One biased qubit and one mode with transverse coupling

With Pauli matrices X, Y, Z and an untruncated oscillator a, in units of a's quantum,
H = 0.5X + 0.25Z + a†a + X(a + a†).
Bound the ground energy E from below, by sums of squares and by constraints on the ground state's moments.

Bounds are rounded outwards (lower ones down, upper ones up). Gaps and percentages come from the printed numbers, unless stated otherwise.

H is real. A Ritz state with up to 12 quanta gives E ≤ −1.51532390, which is S ≈ 0.956 below the uncoupled level at −0.559. Dropping the square A†A with A = X + a leaves −1 + 0.5X + 0.25Z, so E ≥ −1.5591, a gap of 0.046 S.

Any other squares A†A may be dropped too, if what remains acts on the qubit alone. Letting A combine a, a† and qubit operators of the same symmetry gives −1.5206, closing 88% of that gap. Further terms in A, the best pair first, with the runners-up in brackets:
Xa and Xa†: −1.51563, 99% closed (in their place, the pair with Za would reach about −1.51907 and that with iYa −1.52052).
iYa and iYa†: −1.51543, 99.8% closed (in their place, the pair with Za would reach about −1.51543).

Allowing every A that is linear in the oscillator is the same as minimizing ⟨H⟩ over moments of degree 2 with all ⟨A†A⟩ ≥ 0, and gives −1.51543. An eigenstate also has ⟨[H, O]⟩ = 0, which that optimum violates. Of the most violated cases, these four gain most, with shares from unrounded bounds:
[H, Za] = −iY − iYa − Za − 2i(Ya² + Ya†a) has the mean 0.017. Imposed alone, it closes 26% of what is left.
[H, iYa] = −Z + 0.5Xa − iYa − Za − 2(Za² + Za†a) has the mean 0.017. Imposed alone, it closes 7.5% of what is left.
[H, Xa²] = −2a − 2Xa² + 0.5iYa² has the mean −0.0045. Imposed alone, it closes 2.4% of what is left.
[H, Xa] = −1 − Xa + 0.5iYa has the mean 3.8e-4. Imposed alone, it closes under 1% of what is left.
A ground state has ⟨O†[H, O]⟩ ≥ 0 as well, since O cannot lower its energy. One case limits the fourth moment:
O = a²: ⟨2Xa†²a + 2a†²a²⟩ ≤ 0.

In the table O runs over the products whose commutator fits the degree, and ⟨Oᵢ†[H, Oⱼ]⟩ is a positive matrix.
constraints | moments | lower bound | gap/S | time
degree 2: squares | 13 | −1.51543 | 1.1e-4 | 20 ms
and [H, O] | 13 | −1.515362 | 4.0e-5 | 20 ms
and O†[H, O] | 13 | −1.515362 | 4.0e-5 | 30 ms
degree 4: squares alone | 32 | −1.51543 | 1.1e-4 | 20 ms
and O†[H, O] for O = a² | 32 | −1.515348 | 2.5e-5 | 20 ms
and [H, O] | 32 | −1.515336 | 1.3e-5 | 20 ms
and O†[H, O] | 32 | −1.51532391 | 1.0e-8 | 50 ms
Squares of degree 4 alone gain nothing, as their quartic terms cannot cancel. The solver's residuals are bounded with the ground state's ‖aᵏψ‖ ≤ 1, which follows from taking those powers for O. Maximizing ⟨H⟩ under the last row's constraints gives E ≤ −1.5153236 with no trial state.

With ⟨H⟩ held below the Ritz bound, the sixth row encloses these moments of the equal mixture of ground states:
moment | first row's optimum (uncertified) | proved
⟨X⟩ | −0.989 | [−0.9900, −0.9898]
⟨Z⟩ | −0.123 | [−0.1225, −0.1223]
⟨Xa⟩ | −0.986 | [−0.9860, −0.9858]
⟨a²⟩ | 0.986 | [0.9858, 0.9860]
⟨a†a⟩ | 0.981 | [0.9819, 0.9822]